Bounds on the lowest ²Σu⁺ and ⁴Πg levels of LiHe₂⁴⁺ (line, R = 0.6 bohr)

Three electrons move in the continuum around fixed nuclei: He(1), Li and He(2) lie on a line in that order, with spacing R, where R = 0.6. In atomic units Ĥ = h₁ + h₂ + h₃ + 1/r₁₂ + 1/r₁₃ + 1/r₂₃, with h = −∇²/2 − 2/r_He(1) − 3/r_Li − 2/r_He(2). Energies omit the nuclear repulsion, 2·6/0.6 + 4/1.2 ≈ 23.333. The point group is D∞h, of whose rotations about the z axis only multiples of 45° are used to sort the states. In each of the sectors ²Σu⁺ (transforming like z) and ⁴Πg (transforming like xz), the levels are E₀ ≤ E₁ ≤ …, with each multiplet counted once. Enclose E₀.

Bounds are rounded outwards (lower ones and ρ down, upper ones up). Percentage gaps come from the printed numbers.

The simplest bound unites the centres. With the hydrogen-like g_A = −∇²/2 − 7/r_A, h = (2/7)g_He(1) + (3/7)g_Li + (2/7)g_He(2), so dropping the repulsion and filling each g's shells gives at least −55.125 for doublets (1s² 2s) and −36.75 for quartets (1s 2s 2p). The states of h below −1.21 are counted by the eigenvalues above 1 of its Birman–Schwinger kernel. Expanding that in 1950 Sturmians, with a bound on the rest, shows that eigenvalue number 31 is at most 0.94, so there are only 30: 6×σg + 4×σu + 4×πu + 2×πg + 2×δg + δu + φu. Gaussian orbitals |i⟩ approximate those, and 3×σg + πg + 2×πu + δg + 2×σu more allow for correlation. Bounds on their residuals prove h ≥ Σ eᵢ|i⟩⟨i| − 1.21(1 − P), where P projects on all 43. These are the main ones used below, with their radius about the centre of charge, their mean inverse distance from each kind of centre (which shows where they sit) and their e:

orbital | √⟨r²⟩ | ⟨1/r_He(1)⟩ | ⟨1/r_Li⟩ | e
1σg | 0.502 | 1.72 | 3.22 | −11.019
1σu | 0.825 | 1.89 | 1.51 | −6.770
1πu | 1.02 | 1.05 | 1.27 | −4.715
2σg | 1.22 | 1.14 | 1.51 | −4.420
1πg | 1.6 | 0.79 | 0.77 | −2.762
2σu | 2.0 | 0.74 | 0.69 | −2.747
1δg | 1.8 | 0.64 | 0.69 | −2.486
2πu | 2.3 | 0.56 | 0.64 | −2.300
3σu | 2.6 | 0.48 | 0.47 | −1.591
3πu | 2.6 | 0.46 | 0.45 | −1.568
4σu | 3.6 | 0.41 | 0.40 | −1.522
4πu | 4.0 | 0.35 | 0.38 | −1.352

Without repulsion a configuration has its bare energy, the sum of its e. Bazley's projection restores part of the repulsion: by Cauchy–Schwarz, 1/r₁₂ is at least the operator that is (Q r₁₂ Q)⁻¹ on a set Q of orbital pairs and 0 elsewhere. One use of it is to split Ĥ into pairs, as half the sum of hᵢ + hⱼ + 2/rᵢⱼ. Each term is then above −15.620 (³Σu⁺) as a triplet and −18.478 (¹Σg⁺) as a singlet. That gives (3/4)(−15.620 − 18.478) ≥ −25.574 for doublets, which have on average 3/2 pairs of each kind, and (3/2)(−15.620) ≥ −23.430 for quartets, whose three pairs are all triplets. With the three projected repulsions kept together, a state with an electron outside P is only known to lie above the other two electrons' bound plus that electron's −1.21. That is a ceiling on the bounds, at −20.188 − 1.21 = −21.398 for doublets and −16.681 − 1.21 = −17.891 for quartets. With all pairs in Q, the sectors with the lowest bounds are:

sector | lowest configuration | bare | configurations | E₀ ≥
²Σu⁺ | (1σg)² 1σu | −11.019 − 11.019 − 6.770 = −28.808 | 1454 | −24.591
²Πu | (1σg)² 1πu | −11.019 − 11.019 − 4.715 = −26.753 | 2267 | −22.903
²Σg⁺ | (1σg)² 2σg | −11.019 − 11.019 − 4.420 = −26.458 | 1536 | −22.792
²Πg | (1σg)² 1πg | −11.019 − 11.019 − 2.762 = −24.800 | 2115 | −21.641
²Δg | (1σg)² 1δg | −11.019 − 11.019 − 2.486 = −24.524 | 1712 | −21.508
⁴Πg | 1σg 1σu 1πu | −11.019 − 6.770 − 4.715 = −22.504 | 1020 | −19.546
⁴Σu⁺ | 1σg 1σu 2σg | −11.019 − 6.770 − 4.420 = −22.209 | 638 | −19.465
⁴Σg⁺ | 1σg 1σu 2σu | −11.019 − 6.770 − 2.747 = −20.536 | 627 | −18.314
⁴Πu | 1σg 1σu 1πg | −11.019 − 6.770 − 2.762 = −20.551 | 1050 | −18.168
⁴Δu | 1σg 1σu 1δg | −11.019 − 6.770 − 2.486 = −20.275 | 745 | −18.028

The next bare energies in ²Σu⁺ are (1σg)² 2σu at −24.785, (1σg)² 3σu at −23.629 and (1σg)² 4σu at −23.560. The next bare energies in ⁴Πg are 1σg 1σu 2πu at −20.089, 1σg 1σu 3πu at −19.357 and 1σg 1σu 4πu at −19.141. With Q limited to pairs of the lowest orbitals (46 s in all), the ceiling and the first two levels' bounds are:

orbitals | ²Σu⁺ ceiling | E₀ ≥ | E₁ ≥ | ⁴Πg ceiling | E₀ ≥ | E₁ ≥
2 | −21.658 | −25.075 | −23.196 | −18.010 | −21.516 | −19.101
4 | −21.644 | −25.061 | −23.182 | −18.010 | −19.804 | −19.101
5 | −21.578 | −24.958 | −23.116 | −17.974 | −19.762 | −19.065
8 | −21.577 | −24.937 | −23.115 | −17.970 | −19.737 | −19.061
13 | −21.566 | −24.893 | −22.011 | −17.954 | −19.690 | −18.313
18 | −21.552 | −24.872 | −21.987 | −17.949 | −19.683 | −18.219
30 | −21.542 | −24.850 | −21.967 | −17.943 | −19.664 | −18.071
37 | −21.518 | −24.794 | −21.934 | −17.935 | −19.616 | −18.042
43 | −21.398 | −24.591 | −21.781 | −17.891 | −19.546 | −17.985

For a normalized ψ of K symmetrized correlated Gaussians, λ = ⟨Ĥ⟩ is an upper bound and r = (Ĥ − λ)ψ is the residual. If λ < ρ ≤ E₁, then (Ĥ − E₀)(Ĥ − ρ) ≥ 0, which gives Temple's E₀ ≥ λ − ‖r‖²/(ρ − λ). Even with half its kinetic energy, h is certified to stay above −16. So with T the electrons' kinetic energy and any s > 0, Ĥ + c ≥ (T + s)/2 for c = 48 + s/2. Dividing the product by Ĥ + c discounts the residual's short wavelengths, and gives the weighted bound E₀ ≥ λ − μ(ρ + c)/(ρ − λ) for a certified μ ≥ 2⟨r|(T + s)⁻¹|r⟩. Both norms are rounded up far enough to cover the rounding of λ.

²Σu⁺ has ρ = −21.781, s = 10 and c = 53:

K | λ | ‖r‖² | μ | Temple's bound | weighted bound | seconds
4 | −24.132 | 43.4 | 0.446 | −42.6 | −30.055 | 0.2
8 | −24.312 | 31.9 | 0.207 | −37.0 | −26.866 | 0.6
16 | −24.386 | 23.5 | 0.0823 | −33.41 | −25.373 | 1.4
32 | −24.414 | 13.1 | 0.0260 | −29.39 | −24.723 | 4.3
64 | −24.4242 | 7.26 | 0.00633 | −27.18 | −24.4990 | 14
128 | −24.4263 | 3.62 | 0.00124 | −25.80 | −24.4410 | 65
256 | −24.42676 | 1.68 | 0.000248 | −25.062 | −24.42969 | 260

In the last row ρ − λ = 2.64576, so the weighted bound subtracts 0.000248·31.219/2.64576 ≤ 0.00293.

⁴Πg has ρ = −17.985, s = 10 and c = 53 (its Gaussians also reach ⁴Φg, which Bazley's bound puts above −17.891):

K | λ | ‖r‖² | μ | Temple's bound | weighted bound | seconds
2 | −18.841 | 38.2 | 0.840 | −63.5 | −53.202 | 0.2
4 | −19.285 | 33.9 | 0.373 | −45.4 | −29.332 | 0.4
8 | −19.429 | 22.8 | 0.139 | −35.3 | −22.800 | 1
16 | −19.484 | 15.7 | 0.0545 | −30.0 | −20.758 | 2.9
32 | −19.504 | 8.08 | 0.0140 | −24.83 | −19.827 | 10
64 | −19.5097 | 3.93 | 0.00368 | −22.09 | −19.5943 | 33
128 | −19.5109 | 2.41 | 0.000854 | −21.10 | −19.5305 | 140

In the last row ρ − λ = 1.5259, so the weighted bound subtracts 0.000854·35.015/1.5259 ≤ 0.0196.

Here are the lower bounds together. In brackets is each one's gap to the best upper bound, relative to the ionization energy (the ion's ground energy, from a separate trial function, less this level's upper bound: −20.076 + 24.426 = 4.350 for ²Σu⁺) and the mean electron repulsion (2.823 for ⁴Πg).

method | ²Σu⁺ | ⁴Πg
united centres | −55.125 (706%) | −36.75 (611%)
bare | −28.808 (101%) | −22.504 (106%)
pairs | −25.574 (26%) | −23.430 (139%)
Bazley, 43 orbitals | −24.591 (3.8%) | −19.546 (1.2%)
Temple | −25.062 (15%) | −21.10 (56%)
weighted | −24.42969 (0.067%) | −19.5305 (0.69%)
E₀ ∈ | [−24.42969, −24.42676] | [−19.5305, −19.5109]

⁴Πg − ²Σu⁺ is in [4.89626, 4.91879], and the first row whose bound on ⁴Πg proves that order is "bare". Adding at least 23.333 for the centres puts ²Σu⁺ above −1.097, at least 8.125 above separated ground-state Li⁺ + He⁺ + He²⁺ (at most −(3 − 5/16)² − 2 ≤ −9.222, by a screened 1s² trial function). Adding at least 23.333 for the centres puts ⁴Πg above 3.802, at least 12.302 above separated ground-state Li²⁺ + He⁺ + He⁺ (−9/2 − 2 − 2 = −8.5). The lowest doublet is ²Σu⁺, as the same methods give ²Πu ≥ −22.903, ²Σg⁺ ≥ −22.792, ²Πg ≥ −21.641 and at least −21.508 in every other sector. The lowest quartet is ⁴Πg, as the same methods give ⁴Σu⁺ ≥ −19.465, ⁴Σg⁺ ≥ −18.314, ⁴Πu ≥ −18.168 and at least −18.028 in every other sector. The last trial functions have these means, which are not bounds (Σ runs over the electrons or their pairs, and equivalent centres are averaged):

state | kinetic energy | r₁₂ | Σ1/rᵢⱼ | Σ1/r_He(1) | Σ1/r_Li
²Σu⁺ | 13.889 | 0.951 | 4.109 | 5.151 | 7.273
⁴Πg | 12.328 | 1.26 | 2.823 | 4.469 | 5.596